Searching for the best lower bound from a fixed number of operators: one C–C π bond and one lone pair of acrylic acid

Acrylic acid (C₃H₄O₂, SMILES C=CC(=O)O, with its heavy atoms numbered from the left). It lies in the xy plane. Bond lengths in Å: C1–C2 1.33. We keep 4 electrons in 6 localized RHF/6-31G* orbitals, and freeze the other 34. Filled in the mean field: 1 = p(O4), 2 = πz(C1–C2). Empty: 3 = πz*(C1–C2), 4 = outer p(O4), 5 = outer πz(C1–C2), 6 = outer d(O4). Outer orbitals lie beyond the valence shells.

Let a_p and b_p remove an up and a down electron from orbital p, and E_pq = a_p†a_q + b_p†b_q. Then H = Σ h_pq E_pq + ½ Σ (pq|rs) (E_pq E_rs − δ_qr E_ps) is defined by these rounded integrals, with h_pq = h_qp and (pq|rs) = (qp|rs) = (rs|pq). Any others are set to zero. That can drop small repulsion integrals. With that and the rounding, this H is only a model of the active space. Energies are in millihartree.
h11 = −1653, h22 = −1285, h33 = −953, h44 = −251, h55 = −353, h66 = 290, h14 = 188, h16 = −38, h23 = 51, h25 = 108, h35 = −4, h46 = −33
(11|11) = 733, (11|22) = 210, (11|33) = 202, (11|44) = 619, (11|55) = 202, (11|66) = 633, (22|22) = 447, (22|33) = 458, (22|44) = 201, (22|55) = 409, (22|66) = 218, (33|33) = 503, (33|44) = 194, (33|55) = 415, (33|66) = 210, (44|44) = 566, (44|55) = 193, (44|66) = 536, (55|55) = 400, (55|66) = 209, (66|66) = 618
(14|14) = 136, (16|16) = 108, (23|23) = 131, (25|25) = 64, (26|26) = 3, (35|35) = 54, (46|46) = 27, (56|56) = 2
(11|14) = −177, (11|23) = −17, (11|25) = −14, (11|35) = 6, (11|46) = −3, (22|14) = −5, (22|16) = 19, (22|23) = −17, (22|25) = −80, (22|35) = 16, (22|46) = 13, (33|14) = −5, (33|16) = 19, (33|23) = 11, (33|25) = −97, (33|35) = 6, (33|46) = 13, (44|14) = −129, (44|23) = −12, (44|25) = −12, (44|35) = 4, (44|46) = −2, (55|14) = −5, (55|16) = 16, (55|23) = −37, (55|25) = −70, (55|35) = 24, (55|46) = 11, (66|14) = −90, (66|23) = −15, (66|25) = −16, (66|35) = 6, (66|46) = −2
(14|23) = 4, (16|23) = 2, (16|25) = −3, (16|35) = 2, (16|46) = 29, (23|25) = 8, (23|35) = −61, (23|46) = 2, (25|35) = −17, (25|46) = −2, (26|56) = 2

E₀ is the lowest energy of this finite-basis H for 4 electrons with total spin 0. ⟨H⟩ is linear in the moments γ_pq = ⟨E_pq⟩ and Γ(pq|rs) = ⟨E_pq E_rs⟩ − δ_qr γ_ps, the spin-free one- and two-electron reduced density matrices (RDMs). As H is real, we can take the state to be real, with γ_pq = γ_qp and Γ(pq|rs) = Γ(rs|pq) = Γ(qp|sr). Minimizing ⟨H⟩ over all values of the moments that meet a chosen set of necessary conditions is a semidefinite program, and gives a lower bound (the variational 2-RDM method, or bootstrap).

Our operators are the excitations E_pq, the triplet excitations M_pq = √6 b_p†a_q, the singlet pairs S_pq = b_q a_p + b_p a_q, the triplet pairs T_pq = √6 a_q a_p, the hole pairs S† and T†, and c_p = √2 a_p and c†. The square roots only clear fractions. Averaging a state over all directions of its spin leaves γ and Γ unchanged, so we always do so, for trial states too. Then γ and Γ determine the averages of our operators' products. Normal ordering gives
⟨E_pq†E_rs⟩ = δ_pr γ_qs + Γ(qp|rs)
⟨M_pq†M_rs⟩ = 3δ_pr γ_qs − Γ(qp|rs) − 2Γ(qs|rp)
⟨S_pq†S_rs⟩ = Γ(pr|qs) + Γ(ps|qr)
For holes, add 2δ_pq w_rs + 2δ_rs w_pq − δ_ps w_rq − δ_rq w_ps to each Γ(pq|rs), where w = δ − γ.

The N-representability conditions that we impose are:
- Sum rules, two for the number of electrons and one for the total spin: Σ γ_pp = 4, Σ_r Γ(pq|rr) = 3γ_pq and Σ_r Γ(pr|rq) = 0.
- Box bounds: 0 ≤ γ_pp ≤ 2, 0 ≤ Γ(pp|qq) ≤ 4, and any other γ is within ±1 and Γ within ±2.
- ⟨A†A⟩ ≥ 0 for each single operator A above.
- The square O†O has ⟨O†O⟩ ≥ 0 for every real combination O of the operators in a chosen basis, so that their moment matrix ⟨A†B⟩ is positive semidefinite. It has a block for each type of operator, and the constant 1 counts as type E. Complete blocks give the P (S, T), Q (S†, T†) and G (E, M) conditions.

This H is small enough to diagonalize, so we do that first. To make a trial state, we take the main kets of the exact lowest state, and optimize and round their amplitudes. This trial state, which we don't normalize, gives an upper bound. In its kets, pq creates the singlet pair a_p†b_q† + a_q†b_p†, and pp creates a_p†b_p†.
ψ = 100|11 22⟩ − 18|11 33⟩ − 5|22 44⟩ − 3|11 55⟩ − 3|22 66⟩ − |11 25⟩ + |33 44⟩
Its energy is U ≈ −3891.804, and its correlation energy, counted from its first ket, is 36. The orbitals hold 1.99, 1.94, 0.06, 0.01, 0.00 and 0.00 electrons. By the gap we mean U minus the lower bound, and by a gain or loss a rise or fall of the lower bound. We also solve with complete blocks beforehand, and use that bound and E₀ to judge our progress and decide when to stop.

We start with the operators that act only within orbitals {1, 2, 3, 4} or {5, 6}:
Complete blocks: c, c†
Block E: all but E15, E16, E25, E26, E35, E36, E45, E46, E51, E52, E53, E54, E61, E62, E63 and E64
Block M: all but M15, M16, M25, M26, M35, M36, M45, M46, M51, M52, M53, M54, M61, M62, M63 and M64
Block S: all but S15, S16, S25, S26, S35, S36, S45 and S46
Block S†: all but S15†, S16†, S25†, S26†, S35†, S36†, S45† and S46†
Block T: T12, T13, T14, T23, T24, T34, T56
Block T†: T12†, T13†, T14†, T23†, T24†, T34†, T56†
The bound is then −5825.

We may add 11 operators, and want the smallest gap. We first choose them greedily. At each step we look for single operators or small groups that would rule out the current minimizer, and shortlist them, mainly by cheap estimates that use ψ. We try each candidate by solving again, and keep the one that raises the bound most per operator. Those that we show or work through are picked afterwards: the winner, and a sample that favours large gains and violations. Choices are made before rounding, and ties or very near ties are broken arbitrarily. Gains, losses and computed bounds follow from the rounded gaps, so a very small gain or loss shows as zero. Moments, matrix entries, weights and other diagnostics are each rounded from unrounded values, so they can disagree in the last digits, or show as zero when small. Numbers are computed in floating point unless they are called proved. Proved bounds are rounded outwards, and the windows between them come from the printed numbers, as do percentages. By the minimizer we mean the optimal moments, taken near their analytic centre if they aren't unique.

The dual solution is a certificate: it writes ⟨H⟩ as the bound plus nonnegative terms, such as weighted squares. A term's slack is its value in ψ, so the slacks add up to the gap and show where the bound, or ψ, falls short. In a tight certificate, an operator's square can therefore have a large weight only if the operator nearly annihilates ψ. A certificate's split into squares isn't unique, so squares that we quote in different places can come from different splits. In tables, O combines the new operators, and perhaps some already in the basis, so that its square has a negative average at the minimizer.

Step 1. The gap is 1933. We try 28 candidates, and show 6.
Slack in each block or other part of the certificate, leaving out any that rounds to zero: box bounds 1932, M 1.
The off-diagonal moments that lower the minimizer's energy most, relative to ψ, are Γ(25|33) = 2 (0.00 in ψ; coefficient −194 in ⟨H⟩, counting every term with this moment), Γ(22|25) = 2 (−0.02 in ψ; coefficient −160 in ⟨H⟩), Γ(25|55) = 2 (0.00 in ψ; coefficient −140 in ⟨H⟩) and Γ(23|35) = 2 (0.00 in ψ; coefficient −122 in ⟨H⟩).
add | O | ⟨O†O⟩ | in ψ | gain
E25 | E25 − 0.7 E55 + 0.7 E66 | −5.6 | <0.01 | 883
E46 | E46 − 0.7 E44 − 0.7 E66 | −5.6 | 0.01 | 192
E53 | E53 + E55 | −4.0 | 0.07 | 568
M25 | M25 + 0.7 M55 − 0.7 M66 | −17 | <0.1 | 932
M52 | M52 + M55 − M66 | −18 | 5.7 | 868
S25† | S23† + S25† | −7.9 | 0.06 | 732
We keep M25, which moves an electron from outer πz(C1–C2) to πz(C1–C2) and flips its spin. Since M25 takes an electron from the nearly empty outer πz(C1–C2), it nearly annihilates ψ, and its square averages to only 0.0052 there. The new certificate has M25 in the square of M25 + 0.42 M33 + 0.31 M22 + 0.26 M55 + …, with weight 74, and its cross terms with M25 supply −138 of the coefficient −160 of Γ(22|25) in ⟨H⟩.

Step 2. The gap is 1001. We try 29 candidates, and show 8.
Slack by part: box bounds 998, M 2, c 1.
Off the diagonal, the energy is lowered most by Γ(25|33) = 2 (0.00 in ψ; coefficient −194 in ⟨H⟩), Γ(23|53) = 2 (0.00 in ψ; coefficient −122 in ⟨H⟩) and Γ(35|55) = −2 (0.00 in ψ; coefficient 48 in ⟨H⟩).
The minimizer has Γ(35|55) = −2 (0.00 in ψ; coefficient 48 in ⟨H⟩), γ33 = 0.07, γ35 = −0.02, γ55 = 0.00, Γ(33|55) = 0.00, Γ(35|53) = 0.00 and Γ(55|55) = 0.00. For O = M53 − M55,
⟨O†O⟩ = [3γ33 − 2Γ(33|55) − Γ(35|53)] + [3γ55 − 3Γ(55|55)] − 2[3γ35 − 3Γ(35|55)] = 0.21 + 0.00 − 11.88 = −11.67, against 0.2 in ψ.
Adding M53 would constrain Γ(23|53), Γ(25|33), Γ(35|55), Γ(23|52) and Γ(35|44), whose box-bound terms have slack 244 + 210 + 72 + 12 + 8 = 546. It gains 410.
Other candidates:
add | O | ⟨O†O⟩ | in ψ | gain
E16 | E16 + 0.7 E55 − 0.7 E66 | −5.6 | 0.01 | 232
M16 | M16 + M66 | −12 | <0.1 | 156
M35 | M35 − M55 | −12 | <0.1 | 415
M46 | M46 + M66 | −12 | <0.1 | 130
M64 | M44 + M64 | −12 | <0.1 | 134
S25 | S25 + S66 | −8.0 | <0.01 | 264
S46 | S46 − S66 | −8.0 | <0.01 | 104
We keep M35, which moves an electron from outer πz(C1–C2) to πz*(C1–C2) and flips its spin. Since M35 takes an electron from the nearly empty outer πz(C1–C2), it nearly annihilates ψ, and its square averages to only 0.0058 there. The new certificate has M35 in the square of M35 + 0.24 M32 + 0.14 M23 − 0.08 M25 + …, with weight 146, and its cross terms with M35 supply all of the coefficient −122 of Γ(23|53) in ⟨H⟩.

Step 3. The gap is 586. We try 29 candidates, and show 12.
Terms with most slack, taking at most one from each block: the square of c5 − 0.26 c2 + 0.07 c3 with weight 398 has 58; 28(2 − Γ(11|46)) has 56; the square of M35 + 0.24 M32 + 0.13 M23 − 0.09 M25 + … with weight 146 has 56.
(a) The minimizer has Γ(44|46) = 2 (0.00 in ψ; coefficient −4 in ⟨H⟩), γ44 = 0.01, Γ(44|44) = 0.01, Γ(44|66) = 0 and Γ(46|64) = 0. For O = M44 + M64,
⟨O†O⟩ = [3γ44 − 3Γ(44|44)] + [3γ44 − 2Γ(44|66) − Γ(46|64)] − 6Γ(44|46) = 0.00 + 0.03 − 12.00 = −11.97, against less than 0.1 in ψ.
Adding M64 would constrain Γ(11|46), Γ(44|46), Γ(46|66), Γ(16|44) and 4 more, whose box-bound terms have slack 56 + 52 + 52 + 51 + 32 = 243. It gains 134.
(b) The minimizer has Γ(46|66) = 2 (0.00 in ψ; coefficient −4 in ⟨H⟩) and Γ(66|66) = 0.00. For O = S46 − S66,
⟨O†O⟩ = [Γ(44|66) + Γ(46|64)] + 2Γ(66|66) − 4Γ(46|66) = 0.00 + 0.00 − 8.00 = −8.00, against less than 0.01 in ψ.
Adding S46 would constrain Γ(44|46), Γ(46|66) and Γ(16|44), whose box-bound terms have slack 52 + 52 + 51 = 155. It gains 104.
(c) The minimizer has Γ(16|44) = 2 (0.00 in ψ; coefficient 0 in ⟨H⟩), Γ(16|66) = 2 (0.00 in ψ; coefficient 0 in ⟨H⟩), γ66 = 0.00 and Γ(16|61) = 0. For O = E16 − 0.7 E44 − 0.7 E66,
⟨O†O⟩ = [γ66 + Γ(16|61)] + 0.49[γ44 + Γ(44|44)] + 0.49[γ66 + Γ(66|66)] − 1.4Γ(16|44) − 1.4Γ(16|66) + 0.98Γ(44|66) = 0.00 + 0.01 + 0.00 − 2.80 − 2.80 + 0.00 = −5.59, against 0.01 in ψ.
Adding E16 would constrain Γ(11|16), Γ(16|44), Γ(16|66), Γ(16|22) and 4 more, whose box-bound terms have slack 51 + 51 + 51 + 25 + 55 = 233. It gains 231.
Gains from other candidates: E16, E46 and E64 → 423; E46 → 191; E52 → 129; E61 → 223; M16 → 155; M46 → 129; M62 → 39; S16 → 126; S16† → 120.
We keep E16, which moves an electron from outer d(O4) to p(O4).

Step 4. The gap is 355. We try 24 candidates, and show 11.
(a) The minimizer has Γ(46|66) = 2 (0.00 in ψ; coefficient −4 in ⟨H⟩), γ66 = 0.00, Γ(44|66) = 0, Γ(46|64) = 0 and Γ(66|66) = 0.00. For O = M46 + M66,
⟨O†O⟩ = [3γ66 − 2Γ(44|66) − Γ(46|64)] + [3γ66 − 3Γ(66|66)] − 6Γ(46|66) = 0.00 + 0.00 − 12.00 = −12.00, against less than 0.1 in ψ.
Adding M46 would constrain Γ(11|46), Γ(44|46), Γ(46|66), Γ(22|46) and 3 more, whose box-bound terms have slack 56 + 52 + 52 + 8 + 24 = 192. It gains 168.
(b) The minimizer has Γ(44|46) = 2 (0.00 in ψ; coefficient −4 in ⟨H⟩), γ44 = 0.01, γ46 = 0.00 and Γ(44|44) = 0.01. For O = E46 − 0.7 E44 − 0.7 E66,
⟨O†O⟩ = [γ66 + Γ(46|64)] + 0.49[γ44 + Γ(44|44)] + 0.49[γ66 + Γ(66|66)] − 1.4[γ46 + Γ(44|46)] − 1.4Γ(46|66) + 0.98Γ(44|66) = 0.00 + 0.01 + 0.00 − 2.80 − 2.80 + 0.00 = −5.59, against 0.01 in ψ.
Adding E46 would constrain Γ(11|46), Γ(44|46), Γ(46|66), Γ(22|46) and 3 more, whose box-bound terms have slack 56 + 52 + 52 + 8 + 24 = 192. It gains 192.
Gains from other candidates: E25 → 143; E64 → 192; M26 → 64; M52 → 35; M63 → 41; M64 → 168; S46 → 104; S16† → 56; T16 → 56.
We keep E46, which moves an electron from outer d(O4) to outer p(O4).

Step 5. The gap is 162.8. We try 24 candidates, and show 12.
Terms with most slack: the square of c5 − 0.26 c2 + 0.07 c3 with weight 398 has 58; the square of M35 + 0.24 M32 + 0.13 M23 − 0.09 M25 + … with weight 146 has 56; 6.0(2 − Γ(25|66)) has 12.
(a) The minimizer has Γ(25|33) = 1.92 (0.00 in ψ; coefficient −194 in ⟨H⟩), γ33 = 0.06, Γ(22|33) = 0.00, Γ(23|32) = 0.00, Γ(23|35) = −0.96, Γ(33|55) = 0 and Γ(35|53) = 0. For O = M23 + M53,
⟨O†O⟩ = [3γ33 − 2Γ(22|33) − Γ(23|32)] + [3γ33 − 2Γ(33|55) − Γ(35|53)] − 2[Γ(23|35) + 2Γ(25|33)] = 0.18 + 0.18 − 5.76 = −5.40, against 0.38 in ψ.
Adding M53 gains 121.1.
(b) The minimizer has Γ(25|44) = −2 (0.00 in ψ; coefficient −24 in ⟨H⟩). For A = S24† and B = S45†,
⟨A†A⟩ = 2 − γ22 − γ44 + Γ(22|44) + Γ(24|42) = 0.17
⟨A†B⟩ = −γ25 + Γ(24|45) + Γ(25|44) = −1.48, ⟨B†B⟩ = 2 − γ44 − γ55 + Γ(44|55) + Γ(45|54) = 1.87
So O = A + 0.6B has ⟨O†O⟩ = −0.93, against 0.80 in ψ.
Adding S45† gains 13.6.
(c) The minimizer has Γ(25|66) = 2 (0.00 in ψ; coefficient −32 in ⟨H⟩), γ55 = 0.13, γ66 = 0.00, Γ(25|52) = −0.01 and Γ(66|66) = 0.00. For O = E25 − E66,
⟨O†O⟩ = [γ55 + Γ(25|52)] + [γ66 + Γ(66|66)] − 2Γ(25|66) = 0.12 + 0.00 − 4.00 = −3.88, against 0.01 in ψ.
Adding E25 gains 142.9.
Gains from other candidates: E26 → 19.9; E52 → 130.0; E54 → 21.7; M15 → 11.6; M26 → 19.9; S35 → 123.8; T35 → 122.6; T45 → 21.9; T15† → 11.2.
We keep E25, which moves an electron from outer πz(C1–C2) to πz(C1–C2).

Step 6. The gap is 19.86. We try 24 candidates, and show 11.
(a) The minimizer has Γ(26|56) = −2 (0.00 in ψ; coefficient 4 in ⟨H⟩), Γ(22|55) = 0, Γ(25|52) = 0 and Γ(66|66) = 0.00. For O = S25 + S66,
⟨O†O⟩ = [Γ(22|55) + Γ(25|52)] + 2Γ(66|66) + 4Γ(26|56) = 0.00 + 0.00 − 8.00 = −8.00, against less than 0.01 in ψ.
Adding S25 would constrain Γ(26|56), whose box-bound term has slack 8.0. It gains 10.09.
(b) The minimizer has Γ(35|44) = 2 (0.00 in ψ; coefficient 8 in ⟨H⟩), γ33 = 0.07, γ44 = 0.01, Γ(35|53) = 0.00 and Γ(44|44) = 0.01. For O = E44 − E53,
⟨O†O⟩ = [γ44 + Γ(44|44)] + [γ33 + Γ(35|53)] − 2Γ(35|44) = 0.02 + 0.07 − 4.00 = −3.91, against 0.07 in ψ.
Adding E53 would constrain Γ(35|44), whose box-bound term has slack 8.0. It gains 9.20.
(c) The minimizer has γ55 = 0.00, γ66 = 0.00, Γ(26|62) = 0.00 and Γ(56|65) = 0.00. For O = E26 + E65,
⟨O†O⟩ = [γ66 + Γ(26|62)] + [γ55 + Γ(56|65)] + 2Γ(26|56) = 0.00 + 0.00 − 4.00 = −4.00, against less than 0.01 in ψ.
Adding E26 would constrain Γ(26|56), whose box-bound term has slack 8.0. It gains 7.99.
Gains from other candidates: E35 → 9.43; E36 → 0.00; E62 → 7.94; M26 → 7.99; M45 → 8.01; M62 → 7.94; S25† → 7.46; T45 → 7.98.
We keep S25, which takes a singlet pair from πz(C1–C2) and outer πz(C1–C2). The new certificate has S25 in the square of S55 + 0.85 S25 − 0.23 S33 + 0.007 S66 + …, with weight 161, and its cross terms with S25 supply all of the coefficient 4 of Γ(26|56) in ⟨H⟩.

Steps 7 to 9, showing only what we keep:
step | gap | add | O | ⟨O†O⟩ | in ψ | gain
7 | 9.77 | E35 | E35 − E44 | −4.0 | 0.01 | 8.05
8 | 1.724 | E52 | E16 − 0.6 E25 − 0.1 E52 | −0.013 | 0.015 | 0.635
9 | 1.089 | E61 | E16 − 0.8 E25 − 0.06 E52 + 0.06 E61 | −0.0056 | 0.0047 | 0.313

With 9 operators added, the bound is −3892.580 and the gap is 0.776. We stop here, because the gap is already small enough. From now on we allow only 9 operators, instead of 11.

Later choices can make earlier ones redundant, so we next try swaps. We take out each of the added operators in turn, try up to 20 likely others in its place, and list the best of them. For up to seven rounds we make the best swap, unless it gains very little. After the first round, a table may show only the best swap and a random sample of the others.

Swap 1. The gap is 0.776.
Slack by part: E 0.48, M 0.08, S 0.09, S† 0.04, T 0.03, c 0.06.
take out | gap without it | put in | gap then
E16 | 7.08 | M36 | 5.73
E25 | 7.48 | S35 | 1.545
E35 | 8.82 | T45 | 0.827
E46 | 192.5 | E64 | 0.923
E52 | 1.235 | E53 | 0.976
E61 | 1.089 | E64 | 0.887
M25 | 13.34 | M52 | 3.35
M35 | 0.837 | E64 | 0.610
S25 | 8.82 | E26 | 0.826
Without M35, the minimizer has Γ(23|46) = −0.058 (0.00 in ψ; coefficient 4 in ⟨H⟩), γ33 = 0.07, γ44 = 0.005, Γ(23|32) = 0.00 and Γ(46|64) = 0. For O = E64 + 0.6 E23,
⟨O†O⟩ = [γ44 + Γ(46|64)] + 0.36[γ33 + Γ(23|32)] + 1.2Γ(23|46) = 0.005 + 0.025 − 0.070 = −0.040, against 0.028 in ψ.
We swap M35 for E64.

Swap 2. The gap is 0.610.
Terms with most slack: the square of E23 − 0.91 E25 − 0.65 E35 − 0.49 E16 + … with weight 79 has 0.15; the square of S66 + 0.16 S55 − 0.05 S23 + 0.05 S33 + … with weight 388 has 0.06.
take out | gap without it | put in | gap then
E16 | 7.11 | M36 | 5.58
E25 | 9.09 | S35 | 1.377
E35 | 80.6 | E53 | 1.266
E46 | 0.983 | E53 | 0.776
E52 | 1.045 | E53 | 0.756
E61 | 0.946 | E53 | 0.749
E64 | 0.837 | E53 | 0.630
M25 | 17.72 | M52 | 4.34
S25 | 9.43 | M26 | 1.441
These swaps would gain very little, if anything, so we stop.

A greedy search favours the blocks that it has already opened. So for each block that lacks more than 6 operators at the start, we also try filling it first, and using the others only once it stops gaining. In both stages we undo any last steps that gain little per operator. These are the operators picked, with the gap after each:
Block E first: E25 → 1050; E35 → 473; E16 → 241.1; E46 → 49.2; E53 → 19.81; E26 → 3.82; E52 → 2.304; E61 → 1.991; E64 → 1.771.
Block M first: M25 → 1001; M35 → 586; M16 → 431; M64 → 215.4; M53 → 94.2; M26 → 58.8; M36 → 24.07; M15 → 7.49; M54 → 4.44.
Block S first: S25 → 1171; S35 → 579; S16 → 453; S46 → 349; E16 → 179.5; E25 → 43.4; E46 → 19.47; M25 → 9.42; E35 → 1.419.
Block S† first: S25† → 1201; S35† → 700; S16† → 577; S46† → 524; S15† → 524; S45† → 517; S26† → 501; S36† → 474; E64 → 284.7.
Block T first: we find no operator or small group in it that is worth adding.
Block T† first: we find no operator or small group in it that is worth adding.
We also try a beam search, with a tighter shortlist. It extends each basis by only its most promising candidates, and keeps the best four such bases of each size, counting those with equal gaps as one. It picks these, with the gap after each: E25 → 1050; E35 → 473; E16 → 241.1; E46 → 49.2; M25 → 11.20; S25 → 1.740; E52 → 1.149; E61 → 0.837; E64 → 0.610.

We can also work downwards, by completing blocks and then repeatedly dropping the new operators that the certificate needs least, until few enough are left:
blocks completed | new operators | gap with them all | left after pruning | gap
all | 64 | 0.347 | E16, E25, E46, E52, E61, M25, M35, M52, M53 | 17.04
We also try completing block E or block M, but even that doesn't beat the greedy choice, so we don't prune them.

The best choice that we kept is E16, E25, E35, E46, E52, E61, E64, M25 and S25, with a gap of 0.610 against the greedy 0.776. It has 8 operators in common with the greedy choice.

Completing every block, which gives all of P, Q and G, would leave a gap of 0.347. Adding the T1 and T2 conditions as well, ⟨O†O + OO†⟩ ≥ 0 for every cubic O, would leave 0.332.

The sum-of-squares certificate for the conditions that we chose, rounded to rational numbers and verified in exact arithmetic, proves E₀ ≥ −3892.414. These are some of its main squares:
weight | operator | slack
684 | E14 + 0.18 E22 + 0.18 E55 − 0.34 + … | 0.04
137 | E23 − 0.33 E35 + 0.22 E33 − 0.36 + … | 0.11
95 | E46 − 0.58 E64 + 0.47 E22 − 0.69 + … | 0.02
70 | S33 + 0.18 S22 − 0.15 S25 + 0.11 S23 | 0.01
48 | E55 + 0.85 E22 + 0.82 E33 − 1.6 + … | 0.04
17 | S22† + 0.18 S33† + 0.03 S55† + … | 0.01
To see why S33 and S22 go together, note that S33|11 33⟩ = S22|11 22⟩. These kets have amplitudes −18 and 100 in ψ, so they cancel in S33 + 0.18 S22. Its square averages to 0.0001 in ψ, against 0.13 for S33 alone.
The sum E22 + E33 + E55 counts the electrons in πz(C1–C2), πz*(C1–C2) and outer πz(C1–C2) together, and that number fluctuates much less than its parts: its variance is 0 in ψ, against 0.0037 for E55 alone.
Note that S22†|11 33⟩ = S33†|11 22⟩. These kets have amplitudes −18 and 100 in ψ, so they cancel in S22† + 0.18 S33†. Its square averages to 0.0037 in ψ, against 0.13 for S22† alone.

With the trial state, we have proved −3892.414 ≤ E₀ ≤ −3891.803, a window of 0.611, or 1.7% of ψ's correlation energy. Our earlier diagonalization gave E₀ ≈ −3892.136, so the lower bound is off by 0.278 and the upper by 0.333.